The lowest band of a two-dimensional electron in a reversing magnetic field

H = −∂²/∂x² + (−i∂/∂y − A(x))² + V(x) acts in the continuum plane. The field B = A′ is −1 for x < 0, 2 for 0 < x < 0.5 and 1 for x > 0.5, and A(0) = 0. V is −0.5 for 0 < x < 0.5, and otherwise 0. Enclose E, the bottom of the spectrum.

Bounds are rounded outwards (lower ones down, upper ones up), and the least values of G and the parabolas' minima are rounded down. Gaps come from the printed numbers.

Here A = −x, 2x and x + 0.5 in turn. For ψ = e^(iky)f(x), the potential for f is (A − k)² + V, with lowest level E(k). The commutator of the two velocities gives H ≥ B + V ≥ −1. Dropping the field altogether gives −0.016.

From above, take f = 25 − 4x² on −2.5 < x < 2.5, and 0 elsewhere.
x | ∫f² | ∫f′² | ∫Af² | ∫A²f²
−2.5 to 0 | 2500/3 | 1000/3 | 15625/24 | 15625/21
0 to 0.5 | 4564/15 | 8/3 | 1801/12 | 2084/21
0.5 to 2.5 | 7936/15 | 992/3 | 12608/15 | 149888/105
The best k is ⟨A⟩ ≈ 0.9850, with energy 0.4000 + 1.3625 − 0.9702 − 0.0913 (the last from V), so E ≤ 0.701.

At k = 0.9, for any continuous F, expanding ∫(f′ + Ff)² ≥ 0 bounds E(k) by the least of G = F′ − F² + (A − 0.9)² + V.
x | F | G | least
below −2 | 0.52 + 0.9x | 1.4396 + 0.864x + 0.19x² | 0.457
−2 to −1.75 | 0.48 + 0.88x | 1.4596 + 0.9552x + 0.2256x² | 0.451
−1.75 to −1.5 | 0.48 + 0.88x | 1.4596 + 0.9552x + 0.2256x² | 0.478
−1.5 to −1.25 | 0.36 + 0.8x | 1.4804 + 1.224x + 0.36x² | 0.454
−1.25 to −1 | 0.31 + 0.76x | 1.4739 + 1.3288x + 0.4224x² | 0.472
−1 to −0.75 | 0.19 + 0.64x | 1.4139 + 1.5568x + 0.5904x² | 0.447
−0.75 to −0.5 | 0.1 + 0.52x | 1.32 + 1.696x + 0.7296x² | 0.458
−0.5 to −0.25 | 0.32x | 1.13 + 1.8x + 0.8976x² | 0.454
−0.25 to 0 | −0.07 + 0.04x | 0.8451 + 1.8056x + 0.9984x² | 0.456
0 to 0.25 | −0.07 + 0.8x | 1.1051 − 3.488x + 3.36x² | 0.443
0.25 to 0.5 | −0.15 + 1.12x | 1.4075 − 3.264x + 2.7456x² | 0.461
0.5 to 0.75 | 0.07 + 0.68x | 0.8351 − 0.8952x + 0.5376x² | 0.466
0.75 to 1 | 0.07 + 0.68x | 0.8351 − 0.8952x + 0.5376x² | 0.462
1 to 1.25 | 0.07 + 0.68x | 0.8351 − 0.8952x + 0.5376x² | 0.477
1.25 to 1.5 | 0.17 + 0.6x | 0.7311 − 1.004x + 0.64x² | 0.476
above 1.5 | −0.43 + x | 0.9751 + 0.06x | 1.065
So E(0.9) ≥ 0.443, against an uncertified estimate of 0.576.

Outside −2.5 ≤ k ≤ 3.5, |A − k| ≥ 2.5 for 0 ≤ x ≤ 0.5. Any zero of A − k then has 2.5 magnetic lengths of uniform field on each side. Cut out with Neumann ends, that oscillator starts above 0.98|B|, and the potential is higher everywhere else, so E(k) ≥ 0.98. In between, E(k) − k² is a minimum of functions linear in k, so it's concave and lies above its chords. Fine step potentials bound E(k) at each node:
k | E(k) ≥ | parabola below E back to the last node (rounded) | its minimum
−2.5 | 10.038 | – | –
0.3 | 0.812 | k² − 1.0950k + 1.0505 | 0.812 at 0.3
0.8 | 0.581 | k² − 1.5620k + 1.1906 | 0.580 at 0.78
0.9 | 0.575 | k² − 1.7600k + 1.3490 | 0.574 at 0.88
1 | 0.581 | k² − 1.8400k + 1.4210 | 0.574 at 0.92
1.4 | 0.690 | k² − 2.1275k + 1.7085 | 0.576 at 1.06
2.2 | 0.955 | k² − 3.2688k + 3.3063 | 0.635 at 1.63
2.8 | 0.996 | k² − 4.9317k + 6.9647 | 0.884 at 2.47
3.5 | 0.999 | k² − 6.295714k + 10.784000 | 0.874 at 3.15
The weakest stretch, 0.8 to 0.9, gives E ≥ 0.574.

Finite elements at k = 0.899 give E ≤ 0.575775. Adding nodes where the bound is weakest, with each E(k) bounded to five places:
nodes | weakest k | lower | gap/max abs(B) | seconds
2 | 1.25 | −4.1 | 2.3 | 0.8
4 | 1.44 | 0.38 | 0.098 | 1
7 | 2.83 | 0.555 | 0.010 | 2
11 | 0.90 | 0.575677 | 4.9e-5 | 3
With 11 nodes, the parabolas stay above the unrounded upper bound outside [0.88, 0.92], so any minimizing k lies there.

At k = 0.899, ⟨x⟩ ≈ −0.20, ⟨(A − k)²⟩ ≈ 0.347 and E″ ≈ 1.1, and the regions hold 0.5772, 0.1980 and 0.2248 of the state (uncertified). The band dips at least 0.424 below the bulk Landau level 1.